Raising a lower bound for paired electrons, a few operators at a time: 6 electrons in 6 orbitals of the molecule BC(C)=N with its H5–B–C2–N dihedral at 0°

The molecule C₂H₆BN (SMILES BC(C)=N, with its heavy atoms numbered from the left), turned about its B–C2 bond so that the dihedral H5–B–C2–N is 0° (from 85°). Bond lengths in Å: C2–C3 1.50; C2–N 1.27. We keep 6 electrons in 6 localized RHF/6-31G orbitals, and freeze the other 24. Filled in the mean field: 1 = σ(C2–C3), 2 = sp(N), 3 = π(C2–N). Empty: 4 = p(B), 5 = π*(C2–N), 6 = σ*(C2–C3).

We keep only the states in which every orbital is empty or holds a pair (seniority zero), so that each orbital is a pseudospin. Let b_p remove the pair from orbital p, and n_p = b_p†b_p. Operators on different orbitals commute, b_p b_p = 0 and b_p b_p† = 1 − n_p. Then H = Σ ε_p n_p + Σ_(p<q) [V_pq n_p n_q + K_pq (b_p†b_q + b_q†b_p)], where ε is the energy of a pair, V the repulsion of two pairs and K the exchange integral. It is defined by these rounded values, in millihartree, and any others are zero.
ε1 = −4722, ε2 = −4659, ε3 = −4555, ε4 = −2012, ε5 = −4049, ε6 = −2816
V12 = 1099, V13 = 1424, V14 = 975, V15 = 1632, V16 = 2250, V23 = 1765, V24 = 790, V25 = 1823, V26 = 1101, V34 = 993, V35 = 1672, V36 = 1431, V45 = 1038, V46 = 971, V56 = 1643
K12 = 2, K13 = 15, K14 = 2, K15 = 23, K16 = 153, K23 = 34, K24 = 2, K25 = 38, K26 = 6, K34 = 23, K35 = 151, K36 = 11, K45 = 11, K46 = 2, K56 = 23

E₀ is the lowest energy of this H for 3 pairs. Leaving out states can only raise the energy, so a lower bound for this H is not one for the whole active space. ⟨H⟩ is linear in the moments, the expectation values of normal-ordered products. As H is real, we can take the state to be real, so that a product and its adjoint have the same moment. Minimizing ⟨H⟩ over all values of the moments that meet a chosen set of necessary conditions is a semidefinite program, and gives a lower bound (the moment or sum-of-squares hierarchy, or bootstrap).

The conditions that we impose are:
- Products of occupations have the moments of some probability distribution over determinants with 3 pairs. Any other moment has the box bounds ±0.5.
- The square O†O has ⟨O†O⟩ ≥ 0 for every real combination O of the operators in a chosen basis, so that their moment matrix ⟨A†B⟩ is positive semidefinite. The basis can hold products of b, b† and n on up to two orbitals. The matrix has a block for each change in the number of pairs: b (with nb), b† (with nb†), b†b (with 1, n and nn), bb and b†b†. A moment enters the program when it first appears in H or in a condition, so a larger basis can bring new unknowns. So we test a candidate on the known part of its matrix, leaving out the operators whose products with it are new moments.

This H is small enough to diagonalize, so we do that first. To make a trial state, we take the main kets of the exact lowest state, and optimize and round their amplitudes. This trial state, which we don't normalize, gives an upper bound. Its kets list the orbitals that hold a pair.
ψ = 500|1 2 3⟩ − 93|1 2 5⟩ − 40|2 3 6⟩ − 14|1 3 5⟩ − 9|1 2 4⟩ + 7|2 5 6⟩ − 5|2 3 5⟩ − |1 2 6⟩
Its energy is U ≈ −9690.074, and its correlation energy, counted from its first ket, is 42. The orbitals hold 1.99, 2.00, 1.93, 0.00, 0.07 and 0.01 electrons. By the gap we mean U minus the lower bound, and by a gain or loss a rise or fall of the lower bound. We also use E₀ to judge our progress and decide when to stop.

We start with these operators in the basis:
Block b†: b1†, b2†, b3†, b4†, b5†, b6†
The bound is then −9719.42.

At each step we look for single operators or small groups that would rule out the current minimizer, and shortlist them, mainly by cheap estimates that use ψ. We try each candidate by solving again, and keep the one that raises the bound most per operator. Those that we show or work through are picked afterwards: the winner, and a sample that favours large gains and violations. Choices are made before rounding, and ties or very near ties are broken arbitrarily. Gains, losses and computed bounds follow from the rounded gaps, so a very small gain or loss shows as zero. Moments, matrix entries, weights and other diagnostics are each rounded from unrounded values, so they can disagree in the last digits, or show as zero when small. Numbers are computed in floating point unless they are called proved. Proved bounds are rounded outwards, and the windows between them come from the printed numbers, as do percentages. By the minimizer we mean the optimal moments, taken near their analytic centre if they aren't unique.

The dual solution is a certificate: it writes ⟨H⟩ as the bound plus nonnegative terms, such as weighted squares. A term's slack is its value in ψ, so the slacks add up to the gap and show where the bound, or ψ, falls short. In a tight certificate, an operator's square can therefore have a large weight only if the operator nearly annihilates ψ. A certificate's split into squares isn't unique, so squares that we quote in different places can come from different splits.

Step 1. The gap is 29.35. We try 17 candidates, and show 8.
(a) The minimizer has ⟨b5†b6⟩ = −0.5 (0.00 in ψ; coefficient 46 in ⟨H⟩, counting every term with this moment), ⟨n5⟩ = 0.03 and ⟨n6⟩ = 0. For O = b5 + b6,
⟨O†O⟩ = ⟨n5⟩ + ⟨n6⟩ + 2⟨b5†b6⟩ = 0.03 + 0.00 − 1.00 = −0.97, against 0.04 in ψ.
Adding b5 and b6 would constrain ⟨b5†b6⟩, whose box-bound term has slack 17.4. They gain 18.82.
(b) The minimizer has ⟨b4†b6⟩ = −0.48 (0.00 in ψ; coefficient 4 in ⟨H⟩), ⟨n4⟩ = 0 and ⟨n4n6⟩ = 0. For O = n4b6† + 0.4 b4†,
⟨O†O⟩ = [⟨n4⟩ − ⟨n4n6⟩] + 0.16[1 − ⟨n4⟩] + 0.8⟨b4†b6⟩ = 0.00 + 0.16 − 0.38 = −0.22, against 0.16 in ψ.
Adding n4b6† would bring in 4 new moments. It gains 1.41.
(c) The minimizer has ⟨n5n6⟩ = 0. For O = n6b5† + 0.4 b6†,
⟨O†O⟩ = [⟨n6⟩ − ⟨n5n6⟩] + 0.16[1 − ⟨n6⟩] + 0.8⟨b5†b6⟩ = 0.00 + 0.16 − 0.40 = −0.24, against 0.17 in ψ.
Adding n6b5† would bring in 4 new moments, and constrain ⟨b5†b6⟩, whose box-bound term has slack 17.4. It gains 17.47.
Gains from other candidates: b6†b5 and n6 → 18.82; b4, b5 and b6 → 26.90; n6b4† → 1.47; n5b6† → 11.43; n5b6† and n6b5† → 18.82.
We keep n6b5†.

In tables, O combines the new operators, and perhaps some already in the basis, so that its square has a negative average at the minimizer.

Step 2. The gap is 11.88. We try 20 candidates, and show 8.
Terms with most slack, taking at most one from each block: 13(0.5 + ⟨b4†b5⟩) has 6.7; the square of n6b5† + 0.59 b1† + 0.26 b3† + 0.22 b2† + … with weight 236 has 3.2; 3.1(0.5 + ⟨b4†b6⟩) has 1.5.
The off-diagonal moments that lower the minimizer's energy most, relative to ψ, are ⟨b4†b5⟩ = −0.5 (0.00 in ψ; coefficient 22 in ⟨H⟩), ⟨b5†b6⟩ = −0.07 (0.00 in ψ; coefficient 46 in ⟨H⟩) and ⟨b1†b6⟩ = −0.089 (−0.079 in ψ; coefficient 306 in ⟨H⟩).
The minimizer has ⟨b4†b6⟩ = −0.5 (0.00 in ψ; coefficient 4 in ⟨H⟩), ⟨n4⟩ = 0 and ⟨n4n6⟩ = 0. For O = n4b6† + 0.4 b4†,
⟨O†O⟩ = [⟨n4⟩ − ⟨n4n6⟩] + 0.16[1 − ⟨n4⟩] + 0.8⟨b4†b6⟩ = 0.00 + 0.16 − 0.40 = −0.24, against 0.16 in ψ.
Adding n4b6† would bring in 4 new moments, and constrain ⟨b4†b6⟩, whose box-bound term has slack 1.5. It gains 1.47.
Other candidates:
add | O | ⟨O†O⟩ | in ψ | gain
b5†b4, n5 | b5†b4 + n5 | −1.0 | 0.04 | 6.62
b6†b4, b6†b5 | b6†b4 + b6†b5 | −1.0 | 0.04 | 6.87
b4, b5 | b4 + b5 | −1.0 | 0.04 | 6.56
n4b5† | n4b5† + 0.4 b4† | −0.24 | 0.16 | 6.51
n4b6†, n6b4† | n4b6† + n6b4† | −1.0 | 0.01 | 1.54
n6b4† | n6b4† + 0.4 b6† | −0.24 | 0.17 | 1.30
n5b6† | n6b5† + 0.8 n5b6† | −0.092 | 0.030 | 1.35
We keep n4b5†. The new certificate has n4b5† in the square of n4b5† − 0.14 n6b5† + 0.022 b4†, with weight 296, and its cross terms with n4b5† supply 13 of the coefficient 22 of ⟨b4†b5⟩ in ⟨H⟩.

Step 3. The gap is 5.37. We try 17 candidates, and show 9.
Off the diagonal, the energy is lowered most by ⟨b5†b6⟩ = −0.07 (0.00 in ψ; coefficient 46 in ⟨H⟩), ⟨b1†b6⟩ = −0.089 (−0.079 in ψ; coefficient 306 in ⟨H⟩), ⟨b4†b6⟩ = −0.5 (0.00 in ψ; coefficient 4 in ⟨H⟩) and ⟨b4†b5⟩ = −0.018 (0.003 in ψ; coefficient 22 in ⟨H⟩).
The minimizer has ⟨n6b4†b5⟩ = 0.034 (0.000 in ψ; coefficient 0 in ⟨H⟩), ⟨n5⟩ = 0.037, ⟨n6⟩ = 0.005, ⟨n4n5⟩ = 0 and ⟨n5n6⟩ = 0. For O = n6b5† − 0.6 n5b4†,
⟨O†O⟩ = [⟨n6⟩ − ⟨n5n6⟩] + 0.36[⟨n5⟩ − ⟨n4n5⟩] − 1.2⟨n6b4†b5⟩ = 0.005 + 0.013 − 0.041 = −0.023, against 0.018 in ψ.
Adding n5b4† would bring in 4 new moments. It gains 0.26.
Other candidates:
add | O | ⟨O†O⟩ | in ψ | gain
1, n4, b4†b6 | b4†b6 + 0.9 n4 + 0.3 | −1.1 | 0.10 | 1.50
n4, b4†b6 | n4 + b4†b6 | −1.0 | 0.01 | 1.50
b6†b4, n6 | b6†b4 + n6 | −1.0 | 0.01 | 1.50
b4, b6 | b4 + b6 | −1.0 | 0.01 | 1.50
n4b6† | n4b6† + 0.4 b4† | −0.24 | 0.16 | 1.48
n4b6†, n6b4† | n4b6† + n6b4† | −1.0 | 0.01 | 1.50
n6b4† | n6b4† + 0.4 b6† | −0.24 | 0.17 | 1.49
n5b6† | n6b5† + 0.8 n5b6† | −0.088 | 0.030 | 1.34
We keep n6b4†. The new certificate has n6b4† in the square of n4b5† − n6b5† − 0.15 n6b4† − 0.07 b6† + …, with weight 136, and its cross terms with n6b4† supply 3.1 of the coefficient 4 of ⟨b4†b6⟩ in ⟨H⟩.

Step 4. The gap is 3.88. We try 14 candidates.
Off the diagonal, the energy is lowered most by ⟨b5†b6⟩ = −0.07 (0.00 in ψ; coefficient 46 in ⟨H⟩), ⟨b1†b6⟩ = −0.090 (−0.079 in ψ; coefficient 306 in ⟨H⟩) and ⟨b4†b5⟩ = −0.022 (0.003 in ψ; coefficient 22 in ⟨H⟩).
As a check, we then solve for each operator not yet in block b†, with these gains: n1b2† → 0.00; n2b1† → 0.00; n1b3† → 0.00; n3b1† → 0.00; n1b4† → 0.00; n4b1† → 0.00; n1b5† → 0.96; n5b1† → 0.37; n1b6† → 0.03; n6b1† → 0.06; n2b3† → 0.00; n3b2† → 0.00; n2b4† → 0.00; n4b2† → 0.00; n2b5† → 0.00; n5b2† → 0.00; n2b6† → 0.00; n6b2† → 0.00; n3b4† → 0.00; n4b3† → 0.01; n3b5† → 0.00; n5b3† → 0.00; n3b6† → 0.00; n6b3† → 0.00; n5b4† → 0.14; n4b6† → 0.01; n5b6† → 1.30.
The best of these is also the best of our candidates. We keep n5b6†. The new certificate has n5b6† in the square of n6b5† + 0.1 n5b6† + …, with weight 182, and its cross terms with n5b6† supply 37 of the coefficient 46 of ⟨b5†b6⟩ in ⟨H⟩.

Step 5. The gap is 2.584. We try 19 candidates, and show 8.
(a) The minimizer has ⟨n6⟩ = 0.000 (0.006 in ψ), ⟨b1†b6⟩ = −0.091 (−0.079 in ψ; coefficient 306 in ⟨H⟩) and ⟨n1n6⟩ = 0. For O = n6b1† + 0.1 b6†,
⟨O†O⟩ = [⟨n6⟩ − ⟨n1n6⟩] + 0.01[1 − ⟨n6⟩] + 0.2⟨b1†b6⟩ = 0.0000 + 0.0100 − 0.0182 = −0.0082, against 0.00042 in ψ.
Adding n6b1† would bring in the new moments ⟨n6b1†b2⟩, ⟨n6b1†b3⟩ and ⟨n4n6b1†b5⟩. It gains 1.130.
(b) The minimizer has ⟨n1⟩ = 0.99. For O = b6 + 0.1 b1,
⟨O†O⟩ = ⟨n6⟩ + 0.01⟨n1⟩ + 0.2⟨b1†b6⟩ = 0.0000 + 0.0099 − 0.0182 = −0.0083, against 0.00042 in ψ.
Adding b1 and b6 gains 1.130.
Gains from other candidates: the constant and b1†b6 → 1.121; b6†b1 and n6 → 1.130; b6†b3, b6†b4 and b6†b5 → 0.216; n5b4† → 0.140; n4b6† → 0.053; b1†b5† and b5†b6† → 0.846.
We keep n6b1†. To see why n6b1† and b6† go together, note that n6b1†|2 3 6⟩ = b6†|1 2 3⟩. These kets have amplitudes −40 and 500 in ψ, so they cancel in n6b1† + 0.08 b6†. Its square averages to 0.000008 in ψ, against 0.0063 for n6b1† alone. The new certificate has n6b1† in the square of n6b1† − 0.47 b1† + 0.04 b6† + …, with weight 3509, and its cross terms with n6b1† supply all of the coefficient 306 of ⟨b1†b6⟩ in ⟨H⟩.

Step 6. The gap is 1.454. We try 19 candidates, and show 9.
Off the diagonal, the energy is lowered most by ⟨b5†b6⟩ = −0.015 (0.001 in ψ; coefficient 46 in ⟨H⟩), ⟨b1†b6⟩ = −0.0812 (−0.0792 in ψ; coefficient 306 in ⟨H⟩), ⟨b3†b5⟩ = −0.1813 (−0.1795 in ψ; coefficient 302 in ⟨H⟩) and ⟨b4†b5⟩ = −0.020 (0.003 in ψ; coefficient 22 in ⟨H⟩).
The minimizer has ⟨b4†b6⟩ = −0.080 (0.00 in ψ; coefficient 4 in ⟨H⟩), ⟨n4⟩ = 0.00, ⟨n6⟩ = 0.01, ⟨n4n5⟩ = 0, ⟨n5n6⟩ = 0 and ⟨n5b4†b6⟩ = 0. For O = b5†b4 + b5†b6,
⟨O†O⟩ = [⟨n4⟩ − ⟨n4n5⟩] + [⟨n6⟩ − ⟨n5n6⟩] + 2[⟨b4†b6⟩ − ⟨n5b4†b6⟩] = 0.000 + 0.010 − 0.160 = −0.150, against 0.007 in ψ.
Adding b5†b4 and b5†b6 gains 0.238.
Other candidates:
add | O | ⟨O†O⟩ | in ψ | gain
b1†b4, n1n6 | b1†b4 − n1n6 | −0.013 | <0.0001 | 0.243
n6b1, n6b4 | n6b1 − n6b4 | −0.013 | <0.0001 | 0.243
n1b4† | n6b4† − 0.7 n6b1† − 0.6 b4† + 0.6 n1b4† | −0.0048 | 0.0042 | 0.210
n4b1† | n4b1† − 0.6 n6b4† | −0.0053 | 0.0023 | 0.198
n1b5† | (no short one found with round coefficients and a sizeable violation) | – | – | 0.304
n5b3† | n4b5† − 0.8 n5b3† − 0.15 b5† | −0.00010 | 0.00023 | 0.006
n4b6† | n4b6† + n6b4† | −0.15 | 0.007 | 0.241
b1b6, b4b6 | b1b6 − b4b6 | −0.013 | <0.0001 | 0.243
We keep n1b5†. Note that n1b5†|1 2 3⟩ = b5†|1 2 3⟩. So this ket of ψ is annihilated by n1b5† − b5†. Its square averages to 0.006 in ψ, against 1.0 for n1b5† alone. The new certificate has n1b5† in the square of n6b5† − 0.98 b5† + 0.97 n1b5† − 0.73 b1† + …, with weight 238.

Step 7. The gap is 1.150. We try 20 candidates, and show 10.
Terms with most slack: the square of b3† + 0.55 n4b5† + 0.41 n6b1† + 0.37 b2† + … with weight 344 has 0.53.
(a) The minimizer has ⟨b4†b5⟩ = −0.0218 (0.003 in ψ; coefficient 22 in ⟨H⟩), ⟨n1⟩ = 0.9934, ⟨n4⟩ = 0.0005, ⟨n1n4⟩ = 0.0003, ⟨n4n5⟩ = 0 and ⟨n1b4†b5⟩ = −0.0156. For O = n4b5† + 0.5 b4† − 0.5 n1b4†,
⟨O†O⟩ = [⟨n4⟩ − ⟨n4n5⟩] + 0.25[1 − ⟨n4⟩] + 0.25[⟨n1⟩ − ⟨n1n4⟩] + ⟨b4†b5⟩ − ⟨n1b4†b5⟩ − 0.5[⟨n1⟩ − ⟨n1n4⟩] = 0.0005 + 0.2499 + 0.2483 − 0.0218 + 0.0156 − 0.4966 = −0.0041, against 0.0019 in ψ.
Adding n1b4† would bring in 4 new moments. It gains 0.246.
(b) The minimizer has ⟨b4†b6⟩ = −0.08 (0.00 in ψ; coefficient 4 in ⟨H⟩), ⟨n6⟩ = 0.01 and ⟨n4n6⟩ = 0. For O = n4b6† + n6b4†,
⟨O†O⟩ = [⟨n4⟩ − ⟨n4n6⟩] + [⟨n6⟩ − ⟨n4n6⟩] + 2⟨b4†b6⟩ = 0.001 + 0.010 − 0.160 = −0.149, against 0.007 in ψ.
Adding n4b6† would bring in 4 new moments. It gains 0.239.
(c) For O = b6†b4 + n6,
⟨O†O⟩ = [⟨n4⟩ − ⟨n4n6⟩] + ⟨n6⟩ + 2⟨b4†b6⟩ = 0.001 + 0.010 − 0.160 = −0.149, against 0.007 in ψ.
Adding b6†b4 and n6 gains 0.237.
Gains from other candidates: b1†b4 and n1n6 → 0.241; b4 and n6b1 → 0.241; b4, n6b1 and n6b4 → 0.241; n6b1 and n6b4 → 0.241; n4b1† → 0.229; n5b4† → 0.159; b1b6 and b4b6 → 0.241.
We keep n1b4†. Note that n1b4†|1 2 3⟩ = b4†|1 2 3⟩. So this ket of ψ is annihilated by n1b4† − b4†. Its square averages to 0.006 in ψ, against 1.0 for n1b4† alone. The new certificate has n1b4† in the square of n6b1† − 0.9 n6b4† − 0.88 n1b4† + 0.88 b4† + …, with weight 165.

Step 8. The gap is 0.904. We try 19 candidates, and show 8.
(a) The minimizer has ⟨b4†b6⟩ = −0.012 (0.000 in ψ; coefficient 4 in ⟨H⟩), ⟨n4⟩ = 0.000, ⟨n6⟩ = 0.006 and ⟨n4n6⟩ = 0.000. For O = n4b6† + 0.8 n6b4†,
⟨O†O⟩ = [⟨n4⟩ − ⟨n4n6⟩] + 0.64[⟨n6⟩ − ⟨n4n6⟩] + 1.6⟨b4†b6⟩ = 0.0000 + 0.0038 − 0.0192 = −0.0154, against 0.0044 in ψ.
Adding n4b6† would bring in 4 new moments. It gains 0.036.
(b) The minimizer has ⟨b5†b6⟩ = −0.0108 (0.001 in ψ; coefficient 46 in ⟨H⟩), ⟨n1⟩ = 0.9935, ⟨n6⟩ = 0.0064, ⟨n1n6⟩ = 0, ⟨n5n6⟩ = 0 and ⟨n1b5†b6⟩ = −0.0007. For O = b6† − n1b6† + 0.9 n6b5†,
⟨O†O⟩ = [1 − ⟨n6⟩] + [⟨n1⟩ − ⟨n1n6⟩] + 0.81[⟨n6⟩ − ⟨n5n6⟩] − 2[⟨n1⟩ − ⟨n1n6⟩] + 1.8⟨b5†b6⟩ − 1.8⟨n1b5†b6⟩ = 0.9936 + 0.9935 + 0.0052 − 1.9870 − 0.0194 + 0.0013 = −0.0128, against 0.0065 in ψ.
Adding n1b6† would bring in the new moments ⟨n1b2†b6⟩, ⟨n1b3†b6⟩ and ⟨n1n4b5†b6⟩. It gains 0.171.
(c) The minimizer has ⟨b5†b6⟩ = −0.011 (0.001 in ψ; coefficient 46 in ⟨H⟩). For A = b1†b5, B = b1†b6 and C = n1,
⟨A†A⟩ = ⟨n5⟩ − ⟨n1n5⟩ = 0.000
⟨A†B⟩ = ⟨b5†b6⟩ − ⟨n1b5†b6⟩ = −0.010, ⟨B†B⟩ = ⟨n6⟩ − ⟨n1n6⟩ = 0.006
⟨A†C⟩ = ⟨b1†b5⟩ = −0.01, ⟨B†C⟩ = ⟨b1†b6⟩ = −0.08, ⟨C†C⟩ = ⟨n1⟩ = 0.99
So O = A + B + 0.1C has ⟨O†O⟩ = −0.022, against 0.0003 in ψ.
Adding n1, b1†b5 and b1†b6 gains 0.248.
Gains from other candidates: the constant, b1†b5 and b1†b6 → 0.243; b4†b3, n4 and b4†b5 → 0.349; b3, b4 and b5 → 0.349; n5b4† → 0.132; b1†b5†, b1†b6† and b5†b6† → 0.247.
We keep n1b6†. The new certificate has n1b6† in the square of n6b1† − 0.72 b1† − 0.41 n6b5† + 0.22 n1b6† + …, with weight 2374, and its cross terms with n1b6† supply 286 of the coefficient 306 of ⟨b1†b6⟩ in ⟨H⟩.

Step 9. The gap is 0.733. We try 20 candidates, and show 9.
Terms with most slack: the square of b3† + 0.83 n6b5† + 0.83 n1b5† + 0.66 n4b5† + … with weight 362 has 0.48.
(a) The minimizer has ⟨b4†b5⟩ = −0.021 (0.003 in ψ; coefficient 22 in ⟨H⟩), ⟨n4⟩ = 0.000, ⟨n5⟩ = 0.035 and ⟨n4n5⟩ = 0. For O = n4b5† + 0.5 n5b4†,
⟨O†O⟩ = [⟨n4⟩ − ⟨n4n5⟩] + 0.25[⟨n5⟩ − ⟨n4n5⟩] + ⟨b4†b5⟩ = 0.0000 + 0.0088 − 0.0210 = −0.0122, against 0.012 in ψ.
Adding n5b4† would bring in 4 new moments. It gains 0.133.
(b) The minimizer has ⟨n3⟩ = 0.97, ⟨b3†b4⟩ = −0.02 and ⟨b3†b5⟩ = −0.18. For O = b4 + b5 + 0.2 b3,
⟨O†O⟩ = ⟨n4⟩ + ⟨n5⟩ + 0.04⟨n3⟩ + 2⟨b4†b5⟩ + 0.4⟨b3†b4⟩ + 0.4⟨b3†b5⟩ = 0.000 + 0.035 + 0.039 − 0.042 − 0.008 − 0.072 = −0.048, against 0.0009 in ψ.
Adding b3, b4 and b5 gains 0.348.
(c) The minimizer has ⟨n1n3⟩ = 0.96, ⟨n1b3†b4⟩ = −0.02 and ⟨n1b3†b5⟩ = −0.18. For O = b4 + 0.9 b5 + 0.2 n1b3,
⟨O†O⟩ = ⟨n4⟩ + 0.81⟨n5⟩ + 0.04⟨n1n3⟩ + 1.8⟨b4†b5⟩ + 0.4⟨n1b3†b4⟩ + 0.36⟨n1b3†b5⟩ = 0.000 + 0.028 + 0.038 − 0.038 − 0.008 − 0.065 = −0.045, against 0.0011 in ψ.
Adding b4, b5 and n1b3 gains 0.343.
Gains from other candidates: b4†b3, n4 and b4†b5 → 0.348; b4†b3, b4†b5 and n1n4 → 0.364; b3, b5 and n1b4 → 0.364; n5b1† → 0.013; n4b6† → 0.049; b1b3, b1b4 and b1b5 → 0.365.
We keep n5b4†. The new certificate has n5b4† in the square of n4b5† + 0.96 n1b5† − 0.96 b5† + 0.022 n5b4† + …, with weight 304.

Step 10. The gap is 0.600. We try 18 candidates, and show 8.
Off the diagonal, the energy is lowered most by ⟨b3†b4⟩ = −0.028 (−0.017 in ψ; coefficient 46 in ⟨H⟩), ⟨b3†b5⟩ = −0.1803 (−0.1795 in ψ; coefficient 302 in ⟨H⟩) and ⟨b3†b6⟩ = −0.011 (−0.002 in ψ; coefficient 22 in ⟨H⟩).
add | O | ⟨O†O⟩ | in ψ | gain
b4†b3, b4†b5, n1n4 | n1n4 + 0.8 b4†b5 + 0.2 b4†b3 | −0.0088 | 0.0017 | 0.236
b4†b3, n1n4 | n1n4 + 0.03 b4†b3 | −0.00082 | 0.00014 | 0.133
n1b4, n1b6 | n1b4 + n1b6 | −0.023 | 0.0004 | 0.031
n1b3† | b3† − 0.9 n1b3† + 0.18 b5† − 0.16 n1b5† | −0.00019 | 0.000005 | 0.002
n4b3† | n4b3† + 0.03 b4† | −0.00079 | 0.00017 | 0.154
n5b3† | b3† − n5b3† + 0.03 b4† | −0.00073 | 0.00018 | 0.157
n4b6† | n4b6† + 0.8 n6b4† | −0.015 | 0.0044 | 0.052
b1b3, b1b4 | b1b4 + 0.03 b1b3 | −0.00083 | 0.00014 | 0.133
We keep n5b3†. The new certificate has n5b3† in the square of n5b3† − 0.96 b3† + …, with weight 286.

Step 11. The gap is 0.443. We try 19 candidates, and show 10.
Terms with most slack: the square of b3† + 0.85 b1† − 0.8 n6b1† + 0.56 n6b5† + … with weight 502 has 0.22.
(a) The minimizer has ⟨b4†b6⟩ = −0.012 (0.000 in ψ; coefficient 4 in ⟨H⟩), ⟨n4⟩ = 0.001, ⟨n6⟩ = 0.006 and ⟨n4n6⟩ = 0.001. For O = n4b6† + 0.8 n6b4†,
⟨O†O⟩ = [⟨n4⟩ − ⟨n4n6⟩] + 0.64[⟨n6⟩ − ⟨n4n6⟩] + 1.6⟨b4†b6⟩ = 0.0000 + 0.0032 − 0.0192 = −0.0160, against 0.0044 in ψ.
Adding n4b6† would bring in 4 new moments. It gains 0.040.
(b) The minimizer has ⟨b4†b5⟩ = −0.0041 (0.003 in ψ; coefficient 22 in ⟨H⟩), ⟨n3⟩ = 0.97, ⟨n5⟩ = 0.035, ⟨b3†b4⟩ = −0.021 and ⟨b3†b5⟩ = −0.181. For O = b4 + 0.9 b5 + 0.2 b3,
⟨O†O⟩ = ⟨n4⟩ + 0.81⟨n5⟩ + 0.04⟨n3⟩ + 1.8⟨b4†b5⟩ + 0.4⟨b3†b4⟩ + 0.36⟨b3†b5⟩ = 0.0010 + 0.0284 + 0.0388 − 0.0074 − 0.0084 − 0.0652 = −0.0128, against 0.0009 in ψ.
Adding b3, b4 and b5 gains 0.102.
(c) The minimizer has ⟨b4†b5⟩ = −0.004 (0.003 in ψ; coefficient 22 in ⟨H⟩). For A = n4, B = b4†b5 and C = b4†b3,
⟨A†A⟩ = ⟨n4⟩ = 0.001
⟨A†B⟩ = ⟨b4†b5⟩ = −0.0041, ⟨B†B⟩ = ⟨n5⟩ − ⟨n4n5⟩ = 0.035
⟨A†C⟩ = ⟨b3†b4⟩ = −0.021, ⟨B†C⟩ = ⟨b3†b5⟩ − ⟨n4b3†b5⟩ = −0.181, ⟨C†C⟩ = ⟨n3⟩ − ⟨n3n4⟩ = 0.97
So O = A + 0.9B + 0.2C has ⟨O†O⟩ = −0.013, against 0.0009 in ψ.
Adding b4†b3, n4 and b4†b5 gains 0.102.
Gains from other candidates: b5†b3, b5†b4 and n5 → 0.096; b4, b5 and n1b3 → 0.100; n1b4 and n1b6 → 0.032; n4b1† → 0.035; n5b1† → 0.008; b1b3, b1b4 and b1b5 → 0.091; b1†b5†, b1†b6† and b5†b6† → 0.079.
We keep n4b6†. The new certificate has n4b6† in the square of b1† − n6b1† − 0.25 n1b6† − 0.09 n4b6† + …, with weight 596.

Step 12. The gap is 0.403. We try 17 candidates, and show 8.
(a) The minimizer has ⟨b4†b5⟩ = −0.0040 (0.003 in ψ; coefficient 22 in ⟨H⟩), ⟨n3⟩ = 0.97, ⟨n4⟩ = 0.001, ⟨n5⟩ = 0.035, ⟨b3†b4⟩ = −0.021 and ⟨b3†b5⟩ = −0.181. For O = b4 + 0.9 b5 + 0.2 b3,
⟨O†O⟩ = ⟨n4⟩ + 0.81⟨n5⟩ + 0.04⟨n3⟩ + 1.8⟨b4†b5⟩ + 0.4⟨b3†b4⟩ + 0.36⟨b3†b5⟩ = 0.0010 + 0.0284 + 0.0388 − 0.0072 − 0.0084 − 0.0652 = −0.0126, against 0.0009 in ψ.
Adding b3, b4 and b5 gains 0.101.
(b) The minimizer has ⟨b4†b5⟩ = −0.004 (0.003 in ψ; coefficient 22 in ⟨H⟩). For A = b5†b4, B = n5 and C = b5†b3,
⟨A†A⟩ = ⟨n4⟩ − ⟨n4n5⟩ = 0.001
⟨A†B⟩ = ⟨b4†b5⟩ = −0.0040, ⟨B†B⟩ = ⟨n5⟩ = 0.035
⟨A†C⟩ = ⟨b3†b4⟩ − ⟨n5b3†b4⟩ = −0.021, ⟨B†C⟩ = ⟨b3†b5⟩ = −0.181, ⟨C†C⟩ = ⟨n3⟩ − ⟨n3n5⟩ = 0.96
So O = A + 0.9B + 0.2C has ⟨O†O⟩ = −0.013, against 0.0009 in ψ.
Adding b5†b3, b5†b4 and n5 gains 0.095.
Gains from other candidates: b4†b3, n4 and b4†b5 → 0.101; b4†b3, b4†b5 and n1n4 → 0.093; b4, b5 and n1b3 → 0.100; n1b3† → 0.006; b1b3, b1b4 and b1b5 → 0.094; b1†b5†, b1†b6† and b5†b6† → 0.076.
We keep b3, b4 and b5.

With 14 operators added, the bound is −9690.376 and the gap is 0.302. We stop here to keep the program small.

Gains from completing one block: b†b → 0.259; b → 0.259; b† → 0.099; bb → 0.170; b†b† → 0.103.
Putting every allowed operator into the basis would leave a gap of 0.043.

To see which of the first 11 choices still matter, we take each out of the final basis in turn:
operators | gain when added | loss if removed now
n6b5† | 17.47 | 7.17
n4b5† | 6.51 | 0.009
n6b4† | 1.49 | 0.065
n5b6† | 1.30 | 0.338
n6b1† | 1.130 | 1.702
n1b5† | 0.304 | 0.505
n1b4† | 0.246 | 0.005
n1b6† | 0.171 | 0.179
n5b4† | 0.133 | 0.055
n5b3† | 0.157 | 0.016
n4b6† | 0.040 | 0.039

A cheaper search takes the candidate with the highest score per operator at each step, without trying the others. Let −v be the lowest eigenvalue that the candidate's block would have at the minimizer, and s the average in ψ of that eigenvector's square. From the same start, each score picks up to 14 operators, and stops sooner if it finds no candidate that fits. These are its picks, and the gap after each:
By the violation v: n4b5† and n5b4† → 22.79; n4b6† and n6b4† → 21.26; n5b6† and n6b5† → 2.389; n6b1† → 1.079; b5†b3, n5 and b5†b6 → 0.565; b5†b4 → 0.308; b3†b4 → 0.274; b6†b4 and n5n6 → 0.268.
By the relative violation v/(v + s): n6b1† → 27.77; n4b6† → 26.30; n2b1† → 26.30; n2b3† → 26.29; n2b5† → 26.29; n2b6† → 26.29; n6b4† → 26.27; n6b2† → 26.23; b2†b4 and b2†b6 → 26.23; b3†b6 → 26.20; n6b1 and n6b5 → 23.28; n6b4 → 23.09.
By their product v²/(v + s): b4, b5 and b6 → 2.451; n6b1† → 1.098; b3 → 0.332; b1 → 0.165; n6b1 → 0.157; n4b3† → 0.139; b2 → 0.117; n5b4 → 0.097; n5b3 → 0.095; n5b3† → 0.052; n4b3 → 0.051; n5b6 → 0.051.
The search above left 0.302 after 14 operators.

The sum-of-squares certificate for the conditions that we chose, rounded to rational numbers and verified in exact arithmetic, proves E₀ ≥ −9690.377. These are some of its main squares:
weight | operator | slack
3243 | n6b1† − 0.44 b1† + 0.18 n1b6† − 0.15 n6b5† + … | 0.047
1075 | b2† + 0.04 b5† + 0.03 b3† + … | 0.042
1031 | b3† − 0.58 n5b3† + 0.08 b5† + … | 0.071
911 | b1† + 0.32 n6b5† + 0.28 n1b5† + 0.27 b6† + … | 0.061
612 | n5b3† + 0.19 b5† + 0.03 n5b4† + … | 0.043
388 | n1b5† − b5† + 0.99 n6b5† + 0.3 n4b5† + … | 0.029
Note that n6b1†|2 3 6⟩ = n1b6†|1 2 3⟩. These kets have amplitudes −40 and 500 in ψ, so they cancel in n6b1† + 0.08 n1b6†. Its square averages to 0.000008 in ψ, against 0.0063 for n6b1† alone.

With the trial state, we have proved −9690.377 ≤ E₀ ≤ −9690.074, a window of 0.303, or 0.72% of ψ's correlation energy. Our earlier diagonalization gave E₀ ≈ −9690.118, so the lower bound is off by 0.259 and the upper by 0.044.